N-representability conditions along a potential curve: starting from three empty orbitals and four lone pairs of ZnF⁻ at 2.15 Å

We compare three geometries.
A. ZnF⁻, with its nuclei 2.15 Å apart along z.
B. ZnF⁻, with its nuclei 3.15 Å apart along z.
C. ZnF⁻, with its nuclei 4.65 Å apart along z.

We keep 8 electrons in 7 localized RHF/def2-TZVP orbitals, and freeze the other 32. Filled in the mean field: 1 = pz(F), 2 = px(F), 3 = py(F), 4 = s(Zn). Empty: 5 = px(Zn), 6 = py(Zn), 7 = sp(Zn). At B, 7 = pz(Zn). At C, 7 = pz(Zn).

H = Σ h_pq E_pq + ½ Σ (pq|rs)(E_pq E_rs − δ_qr E_ps), where E_pq = a_p†a_q + b_p†b_q, and a and b annihilate up and down electrons. Our bounds are for this finite model, defined by these rounded integrals, with h_pq = h_qp, (pq|rs) = (qp|rs) = (rs|pq) and all others zero. Repulsion integrals under 6 were replaced by their mean field. All energies are in millihartree. H leaves out the nuclear repulsion and the frozen electrons' energy, which change with the geometry, so only the gaps can be compared between geometries. Each integral is given at A/B/C.
h11 = −4366/−4197/−4103, h22 = −4376/−4221/−4117, h33 = −4376/−4221/−4117, h44 = −1504/−1348/−1152, h55 = −1476/−1193/−958, h66 = −1476/−1193/−958, h77 = −1934/−1479/−1053, h14 = 48/19/3, h17 = −471/−407/−178, h25 = 357/173/39, h36 = 357/173/39, h47 = −314/−232/−130
(11|11) = 808/810/820, (11|22) = 738/740/744, (11|33) = 738/740/744, (11|44) = 193/155/111, (11|55) = 219/160/111, (11|66) = 219/160/111, (11|77) = 330/224/130, (22|22) = 828/828/828, (22|33) = 748/747/748, (22|44) = 185/149/109, (22|55) = 217/156/109, (22|66) = 213/155/109, (22|77) = 318/214/127, (33|33) = 828/828/828, (33|44) = 185/149/109, (33|55) = 213/155/109, (33|66) = 217/156/109, (33|77) = 318/214/127, (44|44) = 300/309/313, (44|55) = 270/277/280, (44|66) = 270/277/280, (44|77) = 254/271/278, (55|55) = 278/278/278, (55|66) = 247/247/247, (55|77) = 248/247/247, (66|66) = 278/278/278, (66|77) = 248/247/247, (77|77) = 288/283/280
(12|12) = 40/39/40, (13|13) = 40/39/40, (17|17) = 39/21/0, (23|23) = 40/40/40, (25|25) = 14/0/0, (27|27) = 10/0/0, (36|36) = 14/0/0, (37|37) = 10/0/0, (45|45) = 58/61/61, (46|46) = 58/61/61, (47|47) = 41/53/59, (56|56) = 16/16/16, (57|57) = 19/17/16, (67|67) = 19/17/16
(11|17) = 111/97/39, (11|25) = −71/−33/−8, (11|36) = −71/−33/−8, (11|47) = 57/42/22, (22|17) = 102/87/35, (22|25) = −84/−39/−9, (22|36) = −73/−34/−8, (22|47) = 54/39/21, (33|17) = 102/87/35, (33|25) = −73/−34/−8, (33|36) = −84/−39/−9, (33|47) = 54/39/21, (44|17) = −21/−16/0, (44|25) = 7/0/0, (44|36) = 7/0/0, (44|47) = −14/−8/0, (55|17) = −15/−13/0, (55|47) = 12/8/0, (66|17) = −15/−13/0, (66|47) = 12/8/0, (77|14) = −9/0/0, (77|17) = 0/−11/0, (77|25) = −7/0/0, (77|36) = −7/0/0, (77|47) = 25/21/12
(12|27) = 7/6/0, (13|37) = 7/6/0, (14|47) = −9/−6/0, (17|25) = −18/−6/0, (17|36) = −18/−6/0, (25|36) = 11/0/0, (27|45) = 6/0/0, (37|46) = 6/0/0, (45|57) = 13/8/0, (46|67) = 13/8/0

We want one set of conditions that bounds the energy E of the lowest singlet well at all three geometries. Which are needed where? The variational 2-RDM (two-electron reduced density matrix) lower bound, or bootstrap, is a semidefinite program. Its unknowns are the one- and two-body moments (expectation values), and it minimizes ⟨H⟩ under conditions that the true state meets. The moments that it finds, the minimizer, need not be those of any state. They can be taken real, and averaged over spin rotations and the changes of orbitals' signs that leave H unchanged. We start with the sum rules ⟨N⟩ = 8, ⟨E_pq N⟩ = 8⟨E_pq⟩ and ⟨S²⟩ = 0, and with ⟨O†O⟩ ≥ 0 for every O that removes two electrons (the P condition), adds two (Q) or moves one (G). At each step we try further conditions, going on to larger ones, up to a limit, if none gains much. We shortlist them by their results, and from that list keep the cheapest that lowers the largest gap at least two thirds as much as the best.

For orbital 1, say, α1 = a1†a1, β1 = b1†b1, α1′ = 1 − α1, n1 = E11, m1 = 2 − n1, S1 is its spin, and z1, s1 and d1 project on zero, single and double occupation. Numbers are computed in floating point unless they are called proved. Proved bounds are rounded outwards. Unproved energies and gains can be off by 1 in their last digit, as we round them so that they add up. Working uses the printed numbers, an expectation value given without working uses the unrounded moments, and a 0 may be a small number rounded.

The upper bounds come from trial states. Their main configurations are given as the number of electrons in each orbital, with their weights rounded down.
At A, the lowest singlet eigenvector is at −15596.970, with 2222000 94.6%, 2220200 2.1%, 2220020 2.1%, 2220002 0.30%, 1122101 0.10%, 1212011 0.10%.
At B, the lowest singlet eigenvector is at −14739.621, with 2222000 94.4%, 2220200 2.2%, 2220020 2.2%, 2220002 0.94%, 2221001 0.06%, 0222002 0.03%.
At C, the lowest singlet eigenvector is at −14195.125, with 2222000 94.1%, 2220200 2.0%, 2220020 2.0%, 2220002 1.6%, 2221001 0.03%.

Step 1. P, Q and G leave gaps of 1.855, 0.251 and 0.000.

We look at A. We show a few of the moments, rounded, in units of 10⁻⁵. We mostly pick ones that differ a lot from the trial state's, or that a test below depends on.
moment | meaning | trial state | minimizer
m1m4 | holes in pz(F) times holes in s(Zn) | 114 | 1158
m1n7 | holes in pz(F) times electrons in sp(Zn) | 726 | 1546
m4n7 | holes in s(Zn) times electrons in sp(Zn) | 1429 | 2529
n5n7 | electrons in px(Zn) times electrons in sp(Zn) | 199 | 1104
n6n7 | electrons in py(Zn) times electrons in sp(Zn) | 199 | 1104
E71² | a pair from pz(F) to sp(Zn) | −6377 | −7847
E74² | a pair from s(Zn) to sp(Zn) | −10856 | −12636
Against the trial state, the minimizer changes the terms of H that move no electrons by +3.45. Among the others, it saves most on moving a pair from s(Zn) to sp(Zn) (−0.73), then a pair from pz(F) to sp(Zn) (−0.57), then an electron from s(Zn) to sp(Zn) (−0.51).
With K = n5 + n6 + n7 electrons excited, ⟨K(K − 1)⟩/⟨K⟩ would be 1 for double excitations alone. It is 1.01 in the trial state and 1.34 in the minimizer, whose excitations come in larger bunches.

To find the numbered tests, we scan thousands of simple inequalities at the minimizer, and pick a few that it breaks, favouring short ones with a large estimated gain. For contrast, we sometimes add one that it meets.

Erdahl's T1 condition is ⟨O†O + OO†⟩ ≥ 0 for any sum O of products of three annihilators. The three-body terms cancel.
(1) This tests the amplitude for moving two electrons from px(F) and px(Zn) to s(Zn) and sp(Zn) with the T1 operators u = a1a4a7, v = a1a2a5 and w = a1a3a6, writing (u,v) for ⟨u†v + vu†⟩.
(u,u) = ⟨α1α4α7 + α1′α4′α7′⟩ = ⟨α7 + α1′α4′ − α1′α7 − α4′α7⟩ = 808 + 242 − 453 − 633 = −36, which is already impossible
(v,v) = ⟨α1α2α5 + α1′α2′α5′⟩ = ⟨α5 + α1′α2′ − α1′α5 − α2′α5⟩ = 2550 + 48 − 194 − 251 = 2153
(w,w) = ⟨α1α3α6 + α1′α3′α6′⟩ = ⟨α6 + α1′α3′ − α1′α6 − α3′α6⟩ = 2550 + 48 − 194 − 251 = 2153
(u,v) = ⟨a4†a7†a5a2⟩ = −212
(u,w) = ⟨a4†a7†a6a3⟩ = −212
(v,w) = ⟨a3†a6†a5a2⟩ = 11
For O = 10u + v + w, (O,O) = 100(−36) + 2153 + 2153 + 20(−212) + 20(−212) + 2(11) = −7752, which is impossible. The trial state gives 1375.

(2) Let T = S1 + S4 + S7, the spin of pz(F), s(Zn) and sp(Zn), and X = s1 − s4 − s7. If just 1 is singly occupied, X = 1 and a spin is left over, so T² ≥ ¾. Otherwise X ≤ 0. So T² ≥ ¾X.
⟨T² − ¾X⟩ = ⟨(3/2) s4 + (3/2) s7 + 2 S1·S4 + 2 S1·S7 + 2 S4·S7⟩ = (3/2)(277) + (3/2)(246) + 2(−142) + 2(−201) + 2(−2) = 94.5, so it holds. The trial state gives 273.

T2 is like T1, but for products of a creator followed by two annihilators.
(3) This tests the amplitude for moving a pair from s(Zn) to sp(Zn) with the T2 operators u = b4†a1a7, v = b4†a1a4 and w = b7†a1a4.
(u,u) = ⟨α1β4′α7 + α1′β4α7′⟩ = ⟨α1′ − α1′β4′ − α1′α7 + β4′α7⟩ = 504 − 337 − 453 + 632 = 346
(v,v) = ⟨α1α4β4′ + α1′α4′β4⟩ = ⟨β4′ + α1′α4′ − α1′β4′ − α4′β4′⟩ = 4883 + 242 − 337 − 4744 = 44
(w,w) = ⟨α1α4β7′ + α1′α4′β7⟩ = ⟨1 − α1′ − α4′ − β7 + α1′α4′ + α1′β7 + α4′β7⟩ = 100000 − 504 − 4883 − 808 + 242 + 320 + 632 = 94999
(u,v) = ⟨−a7†a4α1′ + a7†a4β4′⟩ = −31 + (−179) = −210
(u,w) = ⟨−a7†b7†b4a4⟩ = 6318
(v,w) = ⟨−b7†b4 + b7†b4α1′ + b7†b4α4′⟩ = −1242 + 79 + (−179) = −1342
For O = 19u + 14v − w, (O,O) = 361(346) + 196(44) + 94999 + 532(−210) − 38(6318) − 28(−1342) = −85699, which is impossible. The trial state gives 12505.

We look at B. The unit is now 10⁻⁴.
moment | meaning | trial state | minimizer
m1 | holes in pz(F) | 12 | 28
z4 | s(Zn) empty | 537 | 525
m1m4 | holes in pz(F) times holes in s(Zn) | 3 | 38
m1n7 | holes in pz(F) times electrons in pz(Zn) | 18 | 50
E71² | a pair from pz(F) to pz(Zn) | −365 | −498
Against the trial state, the minimizer changes the terms of H that move no electrons by +0.501. Among the others, it saves most on moving a pair from pz(F) to pz(Zn) (−0.278), then two electrons from pz(F) and px(F) to px(Zn) and pz(Zn) (−0.110), then two electrons from pz(F) and py(F) to py(Zn) and pz(Zn) (−0.110).

(4) This tests the amplitude for moving a pair from s(Zn) to pz(Zn) with the T1 operators u = a1a7b7 and v = a1a4b4.
(u,u) = ⟨α1α7β7 + α1′α7′β7′⟩ = ⟨α1′ − α1′α7 − α1′β7 + α7β7⟩ = 14 − 13 − 12 + 100 = 89
(v,v) = ⟨α1α4β4 + α1′α4′β4′⟩ = ⟨1 − α1′ − α4′ − β4′ + α1′α4′ + α1′β4′ + α4′β4′⟩ = 10000 − 14 − 534 − 534 + 7 + 12 + 525 = 9462
(u,v) = ⟨a7†b7†b4a4⟩ = −936
For O = 10u + v, (O,O) = 100(89) + 9462 + 20(−936) = −358, which is impossible. The trial state gives 100.

T2′ extends T2 by letting each of its two squares add its own single annihilators, on any of the same orbitals, to O. Braces limit O to some orbitals. Three sets in braces give the orbitals for each of O's three factors. Doublet or quartet limits O to that spin. We can ask that a few orbitals have a positive reduced density matrix, with only the electron numbers and spins that the other orbitals can complete. Its higher moments are new unknowns, shared with any other condition on those orbitals.
A condition's cost is its number of Lagrange multipliers: one for an equation or inequality, and r(r + 1)/2 for each spin block with r rows, which makes 3724 for P, Q and G. Its gain is the rise in the bound when we add it and solve again.
To search for good orbitals for a type of condition, we estimate the gains of many choices at one geometry, solve with up to three of the most promising, and list the best at that geometry. Other candidates may just take the orbitals of a numbered test. In all we solve with 17 conditions, and list 10.
condition | cost | gain at A | gain at B | gain at C | largest gap
(3) alone | 1 | 0.130 | 0.003 | 0.000 | 1.725
(1) with any coefficients | 6 | 0.043 | 0.000 | 0.000 | 1.812
(3) with any coefficients | 6 | 0.134 | 0.131 | 0.000 | 1.721
T1 on {1,4,7} | 37 | 0.055 | 0.072 | 0.000 | 1.800
density matrix of {1,4,7} | 105 | 0.442 | 0.176 | 0.000 | 1.413
T1 on {1}{2,3,4}{5,6,7} | 216 | 0.043 | 0.000 | 0.000 | 1.812
quartet T2 on {1,4,6,7}†{1,4,7}{3,4,7} | 300 | 0.323 | 0.152 | 0.000 | 1.532
density matrices of {1,4,7}, {1,5,7} and {1,6,7} | 315 | 0.577 | 0.200 | 0.000 | 1.278
T2′ on {4,5,7}†{1}{4,5,7} | 396 | 0.288 | 0.155 | 0.000 | 1.567
T2′ on {1,4,7}†{1,4}{4,7} | 423 | 0.319 | 0.166 | 0.000 | 1.536
We keep the density matrix of {1,4,7}, and the gaps become 1.413, 0.075 and 0.000.

Step 2. The largest gap is at A.
moment | meaning | trial state | minimizer
m1n7 | holes in pz(F) times electrons in sp(Zn) | 73 | 92
m2m4 | holes in px(F) times holes in s(Zn) | 7 | 78
m3m4 | holes in py(F) times holes in s(Zn) | 7 | 78
m4n7 | holes in s(Zn) times electrons in sp(Zn) | 143 | 195
E54² | a pair from s(Zn) to px(Zn) | −2866 | −2942
⟨K(K − 1)⟩/⟨K⟩ is 1.25, against 1.01 in the trial state.

(5) This tests the amplitude for moving two electrons from py(F) and py(Zn) to s(Zn) and sp(Zn) with the T1 operators u = a1a4a7 and v = a1a3a6.
(u,u) = ⟨α1α4α7 + α1′α4′α7′⟩ = ⟨α7 + α1′α4′ − α1′α7 − α4′α7⟩ = 75 + 7 − 32 − 50 = 0
(v,v) = ⟨α1α3α6 + α1′α3′α6′⟩ = ⟨α6 + α1′α3′ − α1′α6 − α3′α6⟩ = 252 + 4 − 10 − 28 = 218
(u,v) = ⟨a4†a7†a6a3⟩ = −27
For O = 12u + v, (O,O) = 144(0) + 218 + 24(−27) = −430, which is impossible. The trial state gives 242.

(6) This tests the amplitude for moving a pair from s(Zn) to py(Zn) with the T2 operators u = b4†a3a6, v = b6†a6a7 and w = b6†a3a4.
(u,u) = ⟨α3β4′α6 + α3′β4α6′⟩ = ⟨α3′ − α3′β4′ − α3′α6 + β4′α6⟩ = 30 − 21 − 28 + 238 = 219
(v,v) = ⟨α6β6′α7 + α6′β6α7′⟩ = ⟨β6 − α6β6 + α6α7 − β6α7⟩ = 252 − 238 + 22 − 19 = 17
(w,w) = ⟨α3α4β6′ + α3′α4′β6⟩ = ⟨1 − α3′ − α4′ − β6 + α3′α4′ + α3′β6 + α4′β6⟩ = 10000 − 30 − 485 − 252 + 18 + 13 + 238 = 9502
(u,v) = ⟨a7†b4†b6a3⟩ = 26
(u,w) = ⟨−a6†b6†b4a4⟩ = 1471
(v,w) = ⟨a6†a7†a4a3⟩ = 125
For O = 7u − 2v − w, (O,O) = 49(219) + 4(17) + 9502 − 28(26) − 14(1471) + 4(125) = −521, which is impossible. The trial state gives 96.

We solve with 22 conditions, and list 10. From a long list like this one we also drop some at random, but never the best of all at that geometry.
condition | cost | gain at A | gain at B | gain at C | largest gap
(5) with any coefficients | 3 | 0.056 | 0.000 | 0.000 | 1.357
(6) with any coefficients | 6 | 0.048 | 0.002 | 0.000 | 1.365
T1 on {1}{3,4}{6,7} | 46 | 0.056 | 0.000 | 0.000 | 1.357
T2′ on {3,6} | 81 | 0.000 | 0.001 | 0.000 | 1.413
density matrix of {3,4,6} | 105 | 0.036 | 0.003 | 0.000 | 1.377
T2 on {4,6}†{3,7}{4,6} | 172 | 0.049 | 0.002 | 0.000 | 1.364
density matrices of {1,5,7}, {2,4,5} and {3,4,6} | 315 | 0.204 | 0.016 | 0.000 | 1.209
density matrices of {1,5,7}, {1,6,7}, {2,4,5} and {3,4,6} | 420 | 0.264 | 0.031 | 0.000 | 1.149
T1 on {4,5,7}{3,4,6,7}{3,5,6,7} | 796 | 0.395 | 0.000 | 0.000 | 1.018
T1 on {3,4,5,6,7} | 875 | 0.414 | 0.000 | 0.000 | 0.999
We keep T1 on {4,5,7}{3,4,6,7}{3,5,6,7}, and the gaps become 1.018, 0.075 and 0.000.

Step 3. The largest gap is at A.
moment | meaning | trial state | minimizer
m2 | holes in px(F) | 31 | 53
m1n7 | holes in pz(F) times electrons in sp(Zn) | 73 | 85
m2m4 | holes in px(F) times holes in s(Zn) | 7 | 54
m4n7 | holes in s(Zn) times electrons in sp(Zn) | 143 | 175
E52 | an electron from px(F) to px(Zn) | 323 | 418

(7) This tests the amplitude for moving two electrons from py(F) and py(Zn) to s(Zn) and sp(Zn) with the T1 operators u = a1a4a7, v = a2a4a5 and w = a1a3a6.
(u,u) = ⟨α1α4α7 + α1′α4′α7′⟩ = ⟨α7 + α1′α4′ − α1′α7 − α4′α7⟩ = 70 + 4 − 29 − 45 = 0
(v,v) = ⟨α2α4α5 + α2′α4′α5′⟩ = ⟨α5 + α2′α4′ − α2′α5 − α4′α5⟩ = 245 + 13 − 25 − 229 = 4
(w,w) = ⟨α1α3α6 + α1′α3′α6′⟩ = ⟨α6 + α1′α3′ − α1′α6 − α3′α6⟩ = 245 + 4 − 10 − 22 = 217
(u,v) = ⟨a1†a7†a5a2⟩ = −2
(u,w) = ⟨a4†a7†a6a3⟩ = −25
(v,w) = 0
For O = 11u + 3v + w, (O,O) = 121(0) + 9(4) + 217 + 66(−2) + 22(−25) + 6(0) = −429, which is impossible. The trial state gives 151.

We solve with 16 conditions, and list 9.
condition | cost | gain at A | gain at B | gain at C | largest gap
(7) with any coefficients | 6 | 0.098 | 0.000 | 0.000 | 0.920
density matrix of {1,5,7} | 105 | 0.012 | 0.007 | 0.000 | 1.006
quartet T2 on {2,4,5,7} | 300 | 0.050 | 0.003 | 0.000 | 0.968
T1 on {1,2}{3,4}{5,6,7} | 378 | 0.098 | 0.000 | 0.000 | 0.920
density matrices of {1,5,7}, {1,6,7}, {2,4,5} and {4,5,7} | 420 | 0.039 | 0.028 | 0.000 | 0.979
quartet T1 | 630 | 0.181 | 0.000 | 0.000 | 0.837
density matrix of {4,5,6,7} | 902 | 0.596 | 0.062 | 0.000 | 0.422
quartet T2 on {4,5,7}†{1,3,4,5,6,7}{2,3,4,5,6,7} | 2016 | 0.140 | 0.016 | 0.000 | 0.878
T1 on {1,2,4,5,6,7} | 2695 | 0.284 | 0.008 | 0.000 | 0.734
We keep the density matrix of {4,5,6,7}, and the gaps become 0.422, 0.013 and 0.000.

Step 4. The largest gap is at A. The unit is now 10⁻⁵.
moment | meaning | trial state | minimizer
d5 | px(Zn) doubly occupied | 2213 | 2276
m2m4 | holes in px(F) times holes in s(Zn) | 73 | 229
m3m4 | holes in py(F) times holes in s(Zn) | 73 | 214
m4n7 | holes in s(Zn) times electrons in sp(Zn) | 1429 | 1580
E71² | a pair from pz(F) to sp(Zn) | −6377 | −6807

(8) This tests the amplitude for moving two electrons from s(Zn) and px(Zn) to px(F) and sp(Zn) with the T2 operators u = b5†a2a5 and v = b7†a4a5.
(u,u) = ⟨α2α5β5′ + α2′α5′β5⟩ = ⟨α5 − α2′α5 + α2′β5 − α5β5⟩ = 2398 − 171 + 45 − 2276 = −4, which is already impossible
(v,v) = ⟨α4α5β7′ + α4′α5′β7⟩ = ⟨α5 − α4′α5 + α4′β7 − α5β7⟩ = 2398 − 2260 + 380 − 60 = 458
(u,v) = ⟨−a2†b7†b5a4⟩ = 89
For O = 5u − v, (O,O) = 25(−4) + 458 − 10(89) = −532, which is impossible. The trial state gives 241.

(9) This tests the amplitude for moving two electrons from px(F) and px(Zn) to s(Zn) and sp(Zn) with the T1 operators u = a1a4a7, v = a3a4a6 and w = a1a2a5.
(u,u) = ⟨α1α4α7 + α1′α4′α7′⟩ = ⟨α7 + α1′α4′ − α1′α7 − α4′α7⟩ = 668 + 8 − 266 − 410 = 0
(v,v) = ⟨α3α4α6 + α3′α4′α6′⟩ = ⟨α6 + α3′α4′ − α3′α6 − α4′α6⟩ = 2400 + 56 − 171 − 2258 = 27
(w,w) = ⟨α1α2α5 + α1′α2′α5′⟩ = ⟨α5 + α1′α2′ − α1′α5 − α2′α5⟩ = 2398 + 34 − 54 − 171 = 2207
(u,v) = ⟨a1†a7†a6a3⟩ = −16
(u,w) = ⟨a4†a7†a5a2⟩ = −190
(v,w) = 0
For O = 15u + 5v + w, (O,O) = 225(0) + 25(27) + 2207 + 150(−16) + 30(−190) + 10(0) = −5218, which is impossible. The trial state gives 2216.

We solve with 20 conditions, and list 10.
condition | cost | gain at A | gain at B | gain at C | largest gap
(8) with any coefficients | 3 | 0.001 | 0.000 | 0.000 | 0.421
T1 on {1,3}{2,4}{5,6,7} | 378 | 0.032 | 0.000 | 0.000 | 0.390
T2′ on {2,5,7} | 606 | 0.000 | 0.000 | 0.000 | 0.422
quartet T1 | 630 | 0.064 | 0.000 | 0.000 | 0.358
T2′ on {2,5}†{2,5}{1,4,7} | 673 | 0.027 | 0.000 | 0.000 | 0.395
density matrix of {2,4,5,7} | 902 | 0.100 | 0.001 | 0.000 | 0.322
T1 on {1,2,4,5,6,7} | 2695 | 0.043 | 0.000 | 0.000 | 0.379
T2′ on {2,4,5,7} | 2928 | 0.033 | 0.000 | 0.000 | 0.389
T1 on {1,2,3,5}{2,4,5,6}{2,3,4,6,7} | 4566 | 0.118 | 0.000 | 0.000 | 0.304
T2′ on {2,3,4,5,6,7}†{2,5}{2,4,5,6,7} | 6789 | 0.051 | 0.000 | 0.000 | 0.371
We keep the density matrix of {2,4,5,7}, and the gaps become 0.322, 0.012 and 0.000.

Step 5. The largest gap is at A. The unit is now 10⁻⁴.
moment | meaning | trial state | minimizer
n5 | electrons in px(Zn) | 470 | 480
m3m4 | holes in py(F) times holes in s(Zn) | 7 | 21
n5n6 | electrons in px(Zn) times electrons in py(Zn) | 9 | 20
E63 | an electron from py(F) to py(Zn) | 323 | 326
E71² | a pair from pz(F) to sp(Zn) | −638 | −670

We solve with 8 conditions, and list 4.
condition | cost | gain at A | gain at B | gain at C | largest gap
density matrices of {1,2,3}, {1,2,4}, {1,2,5} and {3,6,7} | 420 | 0.002 | 0.000 | 0.000 | 0.320
density matrix of {3,4,6,7} | 902 | 0.106 | 0.003 | 0.000 | 0.216
T2′ on {4,6,7}†{3,7}{1,3,4,6,7} | 1942 | 0.038 | 0.001 | 0.000 | 0.284
T2′ on {3,4,6,7} | 2928 | 0.031 | 0.000 | 0.000 | 0.291
We keep the density matrix of {3,4,6,7}, and the gaps become 0.216, 0.009 and 0.000.

The non-parallelity error, the largest gap less the smallest, has gone from 1.855 to 0.216. For comparison, P, Q and G would leave 0.609, 0.145 and 0.000 with all of T1 at a cost of 6958, or 0.022, 0.001 and 0.000 with all of T2′ at a cost of 74781.

For the conditions that we kept, the Lagrange multipliers write H as a constant plus terms with nonnegative expectation values (a sum-of-squares certificate, too long to print). Rounding them and the trial states, checking in exact arithmetic and rounding the result outwards proves −15597.186 ≤ E(A) ≤ −15596.969, −14739.630 ≤ E(B) ≤ −14739.620 and −14195.126 ≤ E(C) ≤ −14195.125.
Evaluating the certificate in the trial state shows where the remaining gap at A is, rounded so as to add up: 0.013 in P, 0.027 in Q, 0.070 in G, 0.013 in the density matrix of {1,4,7}, 0.071 in the density matrix of {4,5,6,7}, 0.011 in the density matrix of {2,4,5,7} and 0.011 in the density matrix of {3,4,6,7}. The other condition has under 0.001.